Lower bounds from smaller clusters, for charges (+2, +2, −1, −2) of masses (∞, 3, 1, 1)

Four point charges move in continuous three-dimensional space, with H = Σ pᵢ²/2mᵢ + Σᵢ<ⱼ qᵢqⱼ/rᵢⱼ and ħ = 1. Particles 1 to 4 have charges +2, +2, −1, −2 and masses ∞, 3, 1, 1. E is the bottom of the spectrum. Labels such as 13 name groups of particles. Bound E by splitting H.

Bounds are rounded outwards (lower ones down, upper ones up). Gaps, and percentages of them, come from the printed numbers.

If H is split into pieces, E is at least the sum of their ground energies. An attraction −g/r with kinetic energy νk²/2, where the momentum k is conjugate to the separation, has the ground energy −g²/(2ν). An isolated pair has ν = 1/mᵢ + 1/mⱼ:
attracting pairs | g | ν | energy alone
13 | 2 | 1 | −2
14 | 4 | 1 | −8
23 | 2 | 4/3 | −1.5
24 | 4 | 4/3 | −6

Drop the repulsions (12, 34) and divide each particle's kinetic energy equally among its attractions. Rounded down, the pairs get ν₁₃ = ν₁₄ = 0.5; ν₂₃ = ν₂₄ = 2/3, so E ≥ −½[4/0.5 + 16/0.5 + 4/(2/3) + 16/(2/3)] = −35.000. Better, particle 2 gives all to 24; 3 gives 0.5 to 13 and 0.5 to 23; 4 gives 0.67 to 14 and 0.33 to 24. Then ν₁₃ = ν₂₃ = 0.5; ν₁₄ = 0.67; ν₂₄ = 0.6633, and E ≥ −½[2 × 4/0.5 + 16/0.67 + 16/0.6633] ≥ −32.002.

Any combination Σcₙpₙ with cⱼ − cᵢ = 1 (and c₁ = 0) is conjugate to the separation of i and j. A semidefinite program picks
k₁₃ = 0.094p₂ + p₃ + 0.033p₄, ν₁₃ = 0.606
k₁₄ = 0.282p₂ + 0.082p₃ + p₄, ν₁₄ = 0.764
k₂₃ = −0.248p₂ + 0.752p₃ − 0.066p₄, ν₂₃ = 0.666
k₂₄ = −0.497p₂ − 0.109p₃ + 0.503p₄, ν₂₄ = 0.913
To three decimals, Σνk² is 0.333p₂² + 0.999p₃² + 0.999p₄² − 0.001p₃·p₄, and twice the kinetic energy is 0.333p₂² + p₃² + p₄². Unrounded, the latter minus the former is positive semidefinite. So E ≥ −½[4/0.606 + 16/0.764 + 4/0.666 + 16/0.913] ≥ −25.537.

A triple can also keep part of a repulsion. Each takes a positive part of the kinetic form, which fixes its three ν (rounded here, with their shares of the isolated values; the rest of each is spent in triples that lack that pair). Its energy is at least inf (hφ)/φ for its Hamiltonian h and any φ > 0 (Barta). Here log φ is a polynomial of 255 terms in compactified distances, and Bernstein expansions verify the infimum. With optimized shares:
134: potential −1.38/r₁₃ − 1/r₁₄ + 1.26/r₃₄, with ν₁₃ = 0.4189 (42%), ν₁₄ = 0.2286 (23%), ν₃₄ = 0.3678 (18%). Its pair 13 alone would have −2.273, and the triple is above −2.2953.
234: potential −1.08/r₂₃ − 0.56/r₂₄ + 0.74/r₃₄, with ν₂₃ = 0.5208 (39%), ν₂₄ = 0.2025 (15%), ν₃₄ = 0.1066 (5.3%). Its pair 23 alone would have −1.120, and the triple is above −1.1277.
123: potential −0.62/r₁₃ − 0.92/r₂₃ + 0.4/r₁₂, with ν₁₃ = 0.4422 (44%), ν₂₃ = 0.5761 (43%), ν₁₂ = 0.0147 (4.4%). Its pair 23 alone would have −0.7346, and the triple is above −1.0391.
124: potential −3/r₁₄ − 3.44/r₂₄ + 3.6/r₁₂, with ν₁₄ = 0.7668 (77%), ν₂₄ = 1.0550 (79%), ν₁₂ = 0.0753 (23%). Its pair 14 alone would have −5.869, and the triple is above −6.0838.
So E ≥ −2.2953 − 1.1277 − 1.0391 − 6.0838 ≥ −10.546.

From above, 200 correlated Gaussians give E ≤ −9.674, in ball arithmetic. Relative to that energy:
pieces | E ≥ | gap | seconds
pairs, equal shares | −35.000 | 262% | –
pairs, tuned shares | −32.002 | 231% | –
pairs, mixed momenta | −25.537 | 164% | 0.04
triples | −10.546 | 9.0% | 170
Thus −10.546 ≤ E ≤ −9.674, from the row for triples. Triples close 95% of the gap that pairs leave.

The rest is uncertified. The triples' own trial energies add up to −10.480, so up to about 7.6% of their gap comes from bounding them, and the rest from the splitting. With the repulsions dropped, the best triples would give about −24.5. In the Gaussian state the repulsion is 4.96 (12) and 2.20 (34), or 45% of the pairs' gap of 15.863. Each triple's mean in that state exceeds its bound. The last column is the loss, relative to |E|, of the best splitting without that triple and its copies.
triple | mean | excess, over all copies | loss without it
134 | −1.9810 | 0.3143 | 11%
234 | −0.8636 | 0.2641 | 5.8%
123 | −0.9189 | 0.1202 | 2.3%
124 | −5.9108 | 0.1730 | 91%

The relaxations' optimal ⟨1/r⟩, beside the Gaussian state's:
pairs | coupling | pairs' optimum | triples' optimum | Gaussians
12 | +4 | dropped | 1.3 | 1.24
13 | −2 | 3.30 | 1.7 | 1.28
14 | −4 | 5.24 | 3.3 | 3.64
23 | −2 | 3.00 | 1.7 | 1.46
24 | −4 | 4.38 | 2.0 | 1.62
34 | +2 | dropped | 0.88 | 1.10